Magnetization steps of spins 5/2 on a ring of 7

All 7 sites have spin s = 5/2. H = Σ J Sᵢ·Sⱼ over 7 bonds:
J = 1 on 1–2, 1–7, 2–3, 3–4, 4–5, 5–6, 6–7
Bound the lowest energy E(S) of each total spin. With M the total Sᶻ, which M are provably the ground state's in H − hM?

Bounds on E(S) are rounded outwards (lower ones down, upper ones up), and the largest ε is rounded up. Gaps, steps and percentages come from the printed numbers.

The polarized state has E(35/2) = 7×6.25 = 43.75. A magnon Σ uᵢS⁻ᵢ lowers this by ε if εuᵢ = Σⱼ J sⱼ(uᵢ − uⱼ). Here Σⱼ J sⱼ is 5 on every site, which leads to ε(ε³ − (35/2)ε² + (175/2)ε − 875/8)² = 0. The largest ε is the top root of ε³ − (35/2)ε² + (175/2)ε − 875/8, just under 9.5049 (2-fold). With each spin split into 2s spins 1/2, magnons are bosons whose hard cores and SᶻSᶻ repulsion (J > 0) only raise the energy, so E(35/2 − k) ≥ 43.75 − 9.5049k, and ε is the saturation field.

For S = 9/2, split H − 4M into solvable pieces, whose minima add up to a lower bound. S(A) sums the spins on the sites A, and a ⊗ b → c gives the sizes of two spins and of their sum. M′ is a piece's own M:
  S₁·S₂ − 2M′ is least at 5/2 ⊗ 5/2 → 1: −7.75 − 2×1 = −9.75; likewise S₁·S₇, S₂·S₃, S₃·S₄, S₄·S₅, S₅·S₆ and S₆·S₇
The pieces' fields total 2×2 = 4 on every site. The sum is −7×9.75 = −68.25, so at M = S, E(S) ≥ −68.25 + 4S.

A moment bound minimizes ⟨H⟩ requiring only ⟨O†O⟩ ≥ 0 for spin polynomials O of a given degree (at degree 3, scalars and vectors on connected sites), and that S² acts as S(S+1) in the moments used. From degree 2 it also uses two facts about a sector's lowest state: ⟨[H, Sᵢ·Sⱼ×Sₖ]⟩ = 0, and ⟨[O, [H, O]]⟩ ≥ 0 for O = Σ c Sᵢ·Sⱼ. At S = 9/2 the sizes are 3 (<0.1 s), 27 (<0.1 s) and 67 (<0.1 s) moments. Certified bounds on E(S), with the pieces retuned for each S:
S | multiplets | magnons ≥ | pieces ≥ | degree 1 ≥ | degree 2 ≥ | degree 3 ≥ | trial ≤
33/2 | 6 | 34.245 | 33.750 | 23.230 | 33.913 | 34.088 | 34.246
31/2 | 21 | 24.740 | 23.750 | 14.268 | 24.623 | 24.851 | 25.202
29/2 | 56 | 15.235 | 13.750 | 5.850 | 15.884 | 16.186 | 16.666
27/2 | 126 | 5.730 | 4.750 | −2.026 | 7.696 | 8.058 | 8.647
25/2 | 252 | −3.775 | −3.250 | −9.358 | 0.060 | 0.469 | 1.153
23/2 | 455 | −13.280 | −11.250 | −16.147 | −7.025 | −6.577 | −5.813
21/2 | 750 | −22.785 | −19.250 | −22.393 | −13.554 | −13.078 | −12.252
19/2 | 1140 | −32.290 | −25.250 | −28.096 | −19.528 | −19.032 | −18.147
17/2 | 1610 | −41.795 | −31.250 | −33.256 | −24.942 | −24.434 | −23.511
15/2 | 2121 | −51.299 | −37.250 | −37.872 | −29.793 | −29.283 | −28.338
13/2 | 2604 | −60.804 | −42.250 | −41.946 | −34.080 | −33.574 | −32.627
11/2 | 2975 | −70.309 | −46.250 | −45.476 | −37.803 | −37.305 | −36.378
9/2 | 3150 | −79.814 | −50.250 | −48.464 | −40.930 | −40.469 | −39.589
7/2 | 3060 | −89.319 | −52.500 | −50.908 | −43.433 | −43.048 | −42.271
5/2 | 2666 | −98.824 | −52.500 | −52.809 | −45.317 | −45.042 | −44.400
3/2 | 1974 | −108.329 | −52.500 | −54.166 | −46.646 | −46.448 | −46.003
1/2 | 1050 | −117.834 | −52.500 | −54.981 | −47.422 | −47.210 | −47.080

Relative to the spectrum's width, about 43.75 + 47.08 = 90.83, the worst gaps to the trial energies are 78% for magnons (at S = 1/2), 12% for pieces (at S = 9/2), 12% for degree 1 (at S = 33/2), 1.6% for degree 2 (at S = 15/2) and 1.0% for degree 3 (at S = 13/2).

M = S is lowest wherever its trial energy − hS is below the lower bound − hS′ of every other spin S′. That proves these steps below saturation:
  M = 1/2 between h = 0 and −46.448 + 47.08 = 0.632
  M = 31/2 between h = 25.202 − 16.186 = 9.016 and 34.245 − 25.202 = 9.043
  M = 33/2 between h = 34.246 − 24.851 = 9.395 and 43.75 − 34.246 = 9.504
The widest of these, at 1/35 of the full M, spans 6.6% of the saturation field. The table leaves M = 3/2, 5/2, 7/2, 9/2, 11/2, 13/2, 15/2, 17/2, 19/2, 21/2, 23/2, 25/2, 27/2 and 29/2 undecided.